Glauber dynamics of a lattice gas on the martini lattice

Every site of the martini lattice, a honeycomb with every second site replaced by a triangle (each triangle site has 2 triangle bonds and 1 linking bond; each lone site has 3 linking bonds) has a particle (●) or none (○). A configuration's weight has a factor 0 per triangle bond with both ends occupied, 1/4 per linking bond with both ends occupied and 2/3 per particle on triangle sites. At rate 1 each site is redrawn given the rest. Bound the generator's least nonzero decay rate Δ, for all large periodic systems whose sides are multiples of 6 cells.

All bounds and ranges are rounded outwards (lower limits down, upper ones up). The percentage width comes from the printed bounds.

Dobrushin's bound. A one-site difference between two coupled copies heals at rate 1. It spreads to a neighbour no faster than its influence, the total variation by which it changes that neighbour's law. So Δ ≥ 1 − Σ influence. Throughout, outside neighbours are treated as independent, even if shared or adjacent, which only adds cases. A site's law, as one neighbour (the partner) changes, with one row for each value of its odds:
other neighbours | odds ●:○ without the partner | P(●) if the partner is ●, ○ | influence
triangle site, triangle bond:
triangle ●, linking ● | 0:1 | 0, 0 | 0
triangle ○, linking ● | 1:6 | 0, 1/7 | 1/7
triangle ○, linking ○ | 2:3 | 0, 2/5 | 2/5
triangle site, linking bond:
triangle ●● | 0:1 | 0, 0 | 0
triangle ○○ | 2:3 | 1/7, 2/5 | 9/35
lone site, linking bond:
linking ●● | 1:16 | 1/65, 1/17 | 48/1105
linking ●○ | 1:4 | 1/17, 1/5 | 12/85
linking ○○ | 1:1 | 1/5, 1/2 | 3/10
Here weighting triangle and lone sites 4:3 multiplies each term by the neighbour's weight over the site's, and 1 − max(2·2/5 + (3/4)·0.3, 4·9/35) is −1/35, so it fails.

Pairs. Minus the generator is a sum H of projectors hₓ = 1 − (conditional average over site x), which commute unless adjacent, so H² ≥ H + Σ{h,h′} over bonds. Also {h,h′} ≥ −c(th + h′/t) for any t > 0, with c the two sites' maximal correlation given the rest. The largest distinct values:
bond | their odds without each other | joint weights | c²
triangle | 1:6, 1:6 | [[0,1], [1,6]] | 1²/(1·7·1·7) = 1/49
triangle | 1:6, 2:3 | [[0,1], [4,6]] | 4²/(1·10·4·7) = 2/35
triangle | 2:3, 2:3 | [[0,2], [2,3]] | 4²/(2·5·2·5) = 4/25
linking | 2:3, 1:16 | [[1,64], [6,96]] | 288²/(65·102·7·160) = 0.0112
linking | 2:3, 1:4 | [[1,16], [6,24]] | 72²/(17·30·7·40) = 0.0363
linking | 2:3, 1:1 | [[1,4], [6,6]] | 18²/(5·12·7·10) = 27/350
So c ≤ 2/5 on triangle bonds and 0.2778 on linking bonds. Then weighting triangle and lone sites 6:5 multiplies each term by the neighbour's weight over the site's, and 1 − max(2·2/5 + (5/6)·0.2778, (18/5)·0.2778) is about −0.032, so it fails.

The coefficient of h may depend on the other sites, which h leaves alone. An exact check shows {h,h′} + ah + a′h′ ≥ 0 with these a, listed by the site's odds without its partner, for partner ●, ○ (a dash where h vanishes):
triangle site, triangle bond: 1:6 → –, 0.143; 2:3 → –, 0.401
lone site, linking bond: 1:16 → 0.302, 0.062; 1:4 → 0.422, 0.219; 1:1 → 0.467, 0.302
triangle site, linking bond: 2:3 → 0.619, 0.105
Over its bonds, a site's a add up to 2·0.143 + 0.619 = 0.905 amid triangle ○○, linking ● (triangle); 2·0.401 + 0.105 = 0.907 amid triangle ○○, linking ○ (triangle); 3·0.302 = 0.906 amid linking ●●● (lone); 0.062 + 2·0.422 = 0.906 amid linking ●●○ (lone); 2·0.219 + 0.467 = 0.905 amid linking ●○○ (lone); 3·0.302 = 0.906 amid linking ○○○ (lone). The largest possible sum is 0.907, so Δ ≥ 0.093.

Clusters. A semidefinite program shares the products in H² among the bonds and the connected sets of k sites, so that each set's Σb{h,h′} + Σah is ≥ 0 for every boundary. Then Δ ≥ 1 − Σa, summed over the sets that contain a site.
k | shapes | boundary cases | Δ ≥ (each a constant) | Δ ≥ (each a depends on the neighbours) | unknowns in the latter | seconds
2 | 2 | 11 | fails (≈ −0.026) | 0.0957 | 10 | 0.02
3 | 3 | 39 | 0.319 | 0.377 | 36 | 0.1
4 | 4 | 69 | 0.396 | 0.426 | 64 | 0.2
5 | 5 | 143 | 0.418 | 0.441 | 112 | 1
Without the positive products of non-neighbours, k = 5 gives 0.388.

Upper bound. Δ ≤ ⟨H²⟩/⟨H⟩ for any test function. Take Σεₓuₓ, with u = 1, 0 on ●, ○ and ε having phases in multiples of π/3 whose differences have mean cosine −1/2 on triangle bonds and −1 on linking bonds (averaging over the pattern's symmetric images gives every such bond that mean). With dₓ = hₓuₓ, the ratio is 1 + 2Σ_bonds Re(ε*ε′)⟨dd′⟩/Σ_sites |ε|²⟨d²⟩. Each average lies between its extremes over all boundary conditions of a surrounding patch:
patch | ⟨d²⟩ triangle | ⟨d²⟩ lone | ⟨dd′⟩ triangle | ⟨dd′⟩ linking | Δ ≤
6 sites (0.02 s) | 0.099 to 0.167 | 0.164 to 0.237 | 0.0294 to 0.0581 | 0.0215 to 0.0466 | 0.706
10 sites (0.02 s) | 0.106 to 0.136 | 0.176 to 0.205 | 0.0298 to 0.0411 | 0.0227 to 0.0337 | 0.632
14 sites (0.04 s) | 0.113 to 0.133 | 0.187 to 0.204 | 0.0317 to 0.0404 | 0.0247 to 0.0311 | 0.597
20 sites (2 s) | 0.12 to 0.13 | 0.193 to 0.202 | 0.0357 to 0.0396 | 0.0278 to 0.031 | 0.538
Per cell, the last is 1 + (−3·0.0357 − 6·0.0278)/(3·0.13 + 0.202). So 0.441 ≤ Δ ≤ 0.538, a width of 18% of the upper bound.